Weighted clusters for the mixed-spin (1, 1/2) Heisenberg model on a bond-depleted honeycomb lattice, J = (0.8, 0.4, 0.8, 1)

Spins 1 (A sites) and 1/2 (B and C sites) sit on an infinite honeycomb lattice with 1/12 of its bonds removed. Its 2D cell has eight sites (A1, A2, B1 to B4, C1, C2), and C1(0,1) is C1 shifted by (0,1) cells. Each cell's eleven bonds form four symmetry classes:
class 1, J₁ = 0.8: A1–A2 (making dimers)
class 2, J₂ = 0.4: B1–B2, B3–B4 (making dimers)
class 3, J₃ = 0.8: B1–C1(0,1), B2–C2, B3–C1, B4–C2 (making three-site paths)
class 4, J₄ = 1: A1–B1, A1–B3, A2–B2(−1,0), A2–B4(−1,1) (making three-site paths)
H = Σ J Sᵢ·Sⱼ counts each bond once, with ħ = 1. Bound the ground-state energy per site, e.

Bounds are rounded outwards (lower ones down, upper ones up). Unless stated otherwise, gaps and percentages come from the printed numbers.

Let c₁, c₂, c₃, c₄ be the means of ⟨S·S⟩ over each class. Then e = 0.1 c₁ + 0.1 c₂ + 0.4 c₃ + 0.5 c₄. Adding angular momenta shows c₃ + c₄ ≥ −5/4 on a two-arm star (B1, C1(0,1), A1), 2c₃ ≥ −1 on a two-arm star (C1, B3, B1(0,−1)), c₁ + 2c₄ ≥ −3 on a three-arm star (A1, B1, B3, A2) and c₂ + c₃ + c₄ ≥ −3/2 on a three-arm star (B1, B2, C1(0,1), A1). Multiplying by 0.2, 0.05, 0.1 and 0.1 and summing gives e ≥ −0.7500.

Any state bounds e from above. These repeat a unit along the given cell vectors, perhaps with commuting or disjoint gates on top, so that interval arithmetic can evaluate them on the infinite lattice.
optimized unit | repeated by | e ≤
eight unentangled spins | (1,0) (0,1) | −0.475 + 10⁻⁶
eight spins with 11 commuting gates exp(−iθSᶻSᶻ), one a bond, in local axes | (1,0) (0,1) | −0.6267
two 8-site clusters | (2,−1) (0,1) | −0.6389
two 8-site clusters joined by four 4-site gates | (2,−1) (0,1) | −0.6597

For Anderson's cluster bound, spread one cell's total couplings, 0.8 for c₁, 0.8 for c₂, 3.2 for c₃ and 4 for c₄, over the matching terms in a cluster, to make an operator W. Averaged over its symmetry copies, ⟨W⟩ = 8e in the ground state, so e ≥ λ/8 for its lowest eigenvalue λ. The weights can be tuned, and other terms added with weights that cancel over equivalent places, since neither changes that average. These are five of 38 clusters tried with tuned weights, each the best trade-off of bound and simplicity in its size range, except IV, picked as a weaker contrast:
I, B1 with its three neighbours and three further sites: B1, A1, B2, C1(0,1), B3, A2, B3(0,1)
II, B1 with its three neighbours and four further sites: B1, A1, B2, C1(0,1), B3, A2, A2(1,0), B3(0,1)
III, A1 with its three neighbours and eight further sites: A1, A2, B1, B3, B2(−1,0), B4(−1,1), C1, C1(0,1), B2, B4, C2(−1,0), C2(−1,1)
IV, a class-1 bond with its four neighbours and six further sites: A1, A2, B1, B3, B2(−1,0), B4(−1,1), B2, B4, B1(−1,0), B3(−1,1), C2, C1(−1,1)
V, A1 with its three neighbours and nine further sites: A1, A2, B1, B3, B2, B4, C2, B2(−1,0), B4(−1,1), C1, C1(0,1), B1(0,−1), B3(0,1)

The table has certified lower bounds on e, with the number of free weights in brackets. The gap is from a row's best bound to the best trial state's energy, relative to that energy's magnitude, 0.6597.
cluster | sites | bonds by class | equal weights | tuned weights | added pair terms | added four-site terms | gap | seconds
I | 7 | 1+1+2+2 | −0.7578 | −0.7165 (2) | −0.7126 (4) | −0.7126 (5) | 8.0% | 0.1
II | 8 | 1+1+2+3 | −0.7631 | −0.7116 (3) | −0.7013 (7) | −0.7012 (9) | 6.3% | 0.3
III | 12 | 1+2+4+4 | −0.6962 | −0.6939 (2) | −0.6932 (10) | not run | 5.1% | 1
IV | 12 | 1+4+4+4 | −0.7617 | none free | none free | none free | 15% | 0.3
V | 13 | 1+2+6+4 | −0.7412 | −0.6910 (3) | −0.6862 (9) | not run | 4.0% | 9
On V, tuned weights close 62% of the gap from −0.7412 and added pair terms 5.9%. The 8 sites of II beat the 12 of IV by 0.0605.

Number the sites of III from 1 to 12. Each row's terms share its weight evenly.
for | terms | equal weight | mean in a ground state of that W | tuned weight
c₁ | 1–2 | 0.8 | −1.364 | 0.8
c₂ | 3–9, 4–10 | 0.8 | −0.254 | 0.8
c₃ | 3–8, 4–7 | 1.6 | −0.467 | 2.4
c₃ | 5–11, 6–12 | 1.6 | −0.505 | 0.8
c₄ | 1–3, 1–4 | 2 | −0.676 | 2.7
c₄ | 2–5, 2–6 | 2 | −0.684 | 1.3
Equal weights let c₃ be −0.505 on 5–11 but −0.467 on the equivalent 3–8. Tuning gives these two terms the weights 0.40 and 1.2, and both means become −0.488 in a mixture of the tuned W's lowest states. For total Sᶻ = 0, 1, 2, 3, 4, W's lowest levels are −5.5513, −5.5513, −5.4213, −5.1254, −4.0135, and no other sector goes below the least of them. With these rounded weights, interval Cholesky factorization proves W ≥ −5.5513, so e ≥ −0.6940. The table's −0.6939 comes from a separate certificate, with the weights tuned to seven decimals.

That optimum still tells apart operators that the lattice makes equivalent. Added terms equalize the sets (a) and (b) in turn, each the best of up to four tried, using two of the eight further free weights.
set | added terms | mean just before its turn | weight
(a) | S·S on 3–4 | 0.185 | −0.5
(a) | S·S on 5–6 | 0.204 | 0.5
(b) | S·S on 1–7, 1–8 | 0.442 | 0.4
(b) | S·S on 2–11, 2–12 | 0.433 | −0.4
The six earlier weights are now 0.8, 0.8, 2.8, 0.4, 2.9, 1.1. With this rounding, W ≥ −5.5467, so e ≥ −0.6934, a gain of 0.0006. With unrounded weights, the two steps bring 57% and 43% of the gain. The table's −0.6932 comes from a separate certificate, with all ten free weights tuned to seven decimals.

The best lower bound is the table's entry for V with added pair terms, whose certificate isn't printed. So −0.6862 ≤ e ≤ −0.6597, which is 0.1847 to 0.2112 below the unentangled state's −0.475. Quantum Monte Carlo on 800 sites at temperature 1/20 gives an uncertified −0.6662 ± 0.0001, 75% of the way from the lower bound to the upper.
uncertified mean | optimum of cluster V | best trial state | difference × coefficient in e
c₁ | −1.3002 | −1.2606 | 0.0040
c₂ | −0.1836 | −0.1081 | 0.0076
c₃ | −0.4243 | −0.3792 | 0.0180
c₄ | −0.7362 | −0.7425 | −0.0032
The last column adds up to 0.0264, which differs from cluster V's gap of 0.0265 owing to rounding.

Retuning cluster III, without added terms, at other values of J₂ gives these bounds, beside its uncertified means:
J₂ | e ≥ | c₁ | c₂ | c₃ | c₄
−0.2 | −0.6854 | −1.36 | 0.12 | −0.50 | −0.68
0 | −0.6821 | −1.38 | 0.00 | −0.51 | −0.68
0.2 | −0.6856 | −1.37 | −0.13 | −0.50 | −0.68
0.6 | −0.7051 | −1.37 | −0.25 | −0.47 | −0.68
0.8 | −0.7183 | −1.38 | −0.28 | −0.46 | −0.68
1.2 | −0.7502 | −1.41 | −0.35 | −0.43 | −0.66
Used as a trial state at another J₂, the original ground state has energy e + (0.25 c₂)(J₂ − 0.4), which can't be below that row's bound. Since e ≤ −0.6597, J₂ = 1.2 gives c₂ ≥ (−0.7502 + 0.6597)/0.2 ≥ −0.453 and J₂ = −0.2 gives c₂ ≤ (−0.6854 + 0.6597)/(−0.15) ≤ 0.172.